Which solvable potential comes closest to a Coulomb potential with a Gaussian core?

In the continuum in three dimensions, H = −½∇² + V(r) in atomic units, with V(r) = −1/r + 2e^(−r²). With n radial nodes, bound the levels (n = 0, ℓ = 0), (n = 0, ℓ = 1), (n = 1, ℓ = 0) and (n = 0, ℓ = 2) by pointwise comparison with solvable potentials. Errors, in brackets, are relative to the binding energy.

Bounds are rounded outwards (lower ones down, upper ones up). Errors and the gap come from the printed numbers.

Let U be V plus the centrifugal term. If U − W ≥ c everywhere, min–max puts each level above c plus W's level, and U − W ≤ c puts it below. Each c is proved in interval arithmetic, for rounded parameters. Only some of the forms tried are listed. On each side the last is the best, leaving aside any that barely improves on a simpler one. Errors are measured from the middle of the node count's interval.

For n = 0, ℓ = 0, U = −1/r + 2e^(−r²), and a validated node count gives −0.2348 < E < −0.2347.
- The Kratzer form, W = ½[s(s − 1)/r² − b/r], has the level ½[−b²/(2n + 2s)²]. With s = 0.93 and b = 0.932: W = −0.03255/r² − 0.466/r and U − W ≥ −0.2229, tightest at r ≈ 0.12 and 2.1. Adding ½[−(0.932/1.86)²] ≈ −0.1255 gives E ≥ −0.349 (49%).
- The Pöschl–Teller form, W = ½[α²s(s − 1)/sinh²(αr) − α²b(b + 1) sech²(αr)], has the level ½[−α²(b − s − 2n)²] if b > s + 2n. With α = 0.3, s = 0.72 and b = 2.71: W = −0.009072/sinh²(0.3r) − 0.4524345 sech²(0.3r) and U − W ≥ −0.1203, tightest at r ≈ 0.21, 2.1 and 5.9. Adding ½[−(0.3·1.99)²] ≈ −0.1782 gives E ≥ −0.299 (27%).
- The pseudoharmonic form, W = ½[s(s − 1)/r² + b²r²], has the level ½[b(4n + 2s + 1)]. With s = 1.27 and b = 0.152: W = 0.17145/r² + 0.011552r² and U − W ≤ −0.4407, tightest at r ≈ 0.93 and 3.6. Adding ½[0.152·3.54] ≈ 0.2690 gives E ≤ −0.171 (27%).
- Pöschl–Teller, with α = 0.26, s = 1.47 and b = 3.88: W = 0.02335242/sinh²(0.26r) − 0.63998272 sech²(0.26r) and U − W ≤ 0.0035, tightest at r ≈ 1.1, 3.1 and ∞. Adding ½[−(0.26·2.41)²] ≈ −0.1963 gives E ≤ −0.192 (18%).
- Kratzer, with s = 2.32 and b = 3.69: W = 1.5312/r² − 1.845/r and U − W ≤ 0.1166, tightest at r ≈ 1.2 and 3.6. Adding ½[−(3.69/4.64)²] ≈ −0.3162 gives E ≤ −0.199 (15%).
The gap is 43%. This is how far the two best curves lie from U:
r | 0.8 | 1.7 | 2.9 | 4.6 | 6.9
probability inside r | 2% | 15% | 49% | 85% | 98%
Pöschl–Teller, below | 0.507 | 0.028 | 0.015 | 0.007 | 0.004
Kratzer, above | 0.398 | 0.038 | 0.007 | 0.005 | 0.026

For n = 0, ℓ = 1, U = −1/r + 2e^(−r²) + 1/r², and a validated node count gives −0.11640 < E < −0.11639.
- Pöschl–Teller, with α = 0.3, s = 1.83 and b = 2.5: W = 0.0683505/sinh²(0.3r) − 0.39375 sech²(0.3r) and U − W ≥ −0.10607, tightest at r ≈ 2.2 and 5.9. Adding ½[−(0.3·0.67)²] ≈ −0.02020 gives E ≥ −0.1263 (8.5%).
- Coulomb, with s = 2 and b = 2: W = 1/r² − 1/r and U − W ≥ 0, tightest at r = ∞. Adding ½[−(2/4)²] ≈ −0.12500 gives E ≥ −0.1250 (7.4%).
- Pseudoharmonic, with s = 2.02 and b = 0.0627: W = 1.0302/r² + 0.001965645r² and U − W ≤ −0.2374, tightest at r ≈ 6.4. Adding ½[0.0627·5.04] ≈ 0.1580 gives E ≤ −0.079 (32%).
- Pöschl–Teller, with α = 0.15, s = 2.06 and b = 4.93: W = 0.0245655/sinh²(0.15r) − 0.328892625 sech²(0.15r) and U − W ≤ 0.0004, tightest at r ≈ 0.86, 5.3 and ∞. Adding ½[−(0.15·2.87)²] ≈ −0.0927 gives E ≤ −0.092 (21%).
- Kratzer, with s = 2.63 and b = 2.85: W = 2.14345/r² − 1.425/r and U − W ≤ 0.0395, tightest at r ≈ 1.1 and 5.4. Adding ½[−(2.85/5.26)²] ≈ −0.14679 gives E ≤ −0.1072 (7.9%).

For n = 1, ℓ = 0, U = −1/r + 2e^(−r²), and a validated node count gives −0.08358 < E < −0.08357.
- Coulomb, with s = 1 and b = 2: W = −1/r and U − W ≥ 0, tightest at r = ∞. Adding ½[−(2/4)²] ≈ −0.12500 gives E ≥ −0.1250 (50%).
- Pöschl–Teller, with α = 0.24, s = 0.71 and b = 3.44: W = −0.00592992/sinh²(0.24r) − 0.43987968 sech²(0.24r) and U − W ≥ −0.08848, tightest at r ≈ 2.0 and 8.4. Adding ½[−(0.24·0.73)²] ≈ −0.01535 gives E ≥ −0.1039 (24%).
- Oscillator, with s = 1 and b = 0.0236: W = 0.00027848r² and U − W ≤ −0.12341, tightest at r ≈ 12. Adding ½[0.0236·7] ≈ 0.08260 gives E ≤ −0.0408 (51%).
- Pöschl–Teller, with α = 0.086, s = 1 and b = 6.73: W = −0.1923806842 sech²(0.086r) and U − W ≤ 0.00018, tightest at r ≈ 0.77, 9.0 and ∞. Adding ½[−(0.086·3.73)²] ≈ −0.05145 gives E ≤ −0.0512 (39%).
- Kratzer, with s = 1.96 and b = 2.42: W = 0.9408/r² − 1.21/r and U − W ≤ 0.01172, tightest at r ≈ 1.1 and 9.0. Adding ½[−(2.42/5.92)²] ≈ −0.08355 gives E ≤ −0.0718 (14%).

For n = 0, ℓ = 2, U = −1/r + 2e^(−r²) + 3/r², and a validated node count gives −0.0554802 < E < −0.0554801.
- Pöschl–Teller, with α = 0.11, s = 1.96 and b = 3.51: W = 0.01138368/sinh²(0.11r) − 0.095772105 sech²(0.11r) and U − W ≥ −0.04249, tightest at r ≈ 5.4 and 13. Adding ½[−(0.11·1.55)²] ≈ −0.01454 gives E ≥ −0.0571 (2.9%).
- Coulomb, with s = 3 and b = 2: W = 3/r² − 1/r and U − W ≥ 0, tightest at r = ∞. Adding ½[−(2/6)²] ≈ −0.0555556 gives E ≥ −0.055556 (0.14%).
- Oscillator, with s = 3 and b = 0.0228: W = 3/r² + 0.00025992r² and U − W ≤ −0.1206, tightest at r ≈ 12. Adding ½[0.0228·7] ≈ 0.07980 gives E ≤ −0.0408 (26%).
- Pöschl–Teller, with α = 0.077, s = 3 and b = 6.93: W = 0.017787/sinh²(0.077r) − 0.16291380105 sech²(0.077r) and U − W ≤ 0.00008, tightest at r ≈ 10 and ∞. Adding ½[−(0.077·3.93)²] ≈ −0.04579 gives E ≤ −0.0457 (18%).
- Kratzer, with s = 3.35 and b = 2.4: W = 3.93625/r² − 1.2/r and U − W ≤ 0.01069, tightest at r ≈ 9.3. Adding ½[−(2.4/6.7)²] ≈ −0.06416 gives E ≤ −0.0534 (3.7%).

By these comparisons, the step from (n = 0, ℓ = 1) up to (n = 1, ℓ = 0) is between 0.003 and 0.054, which proves their order.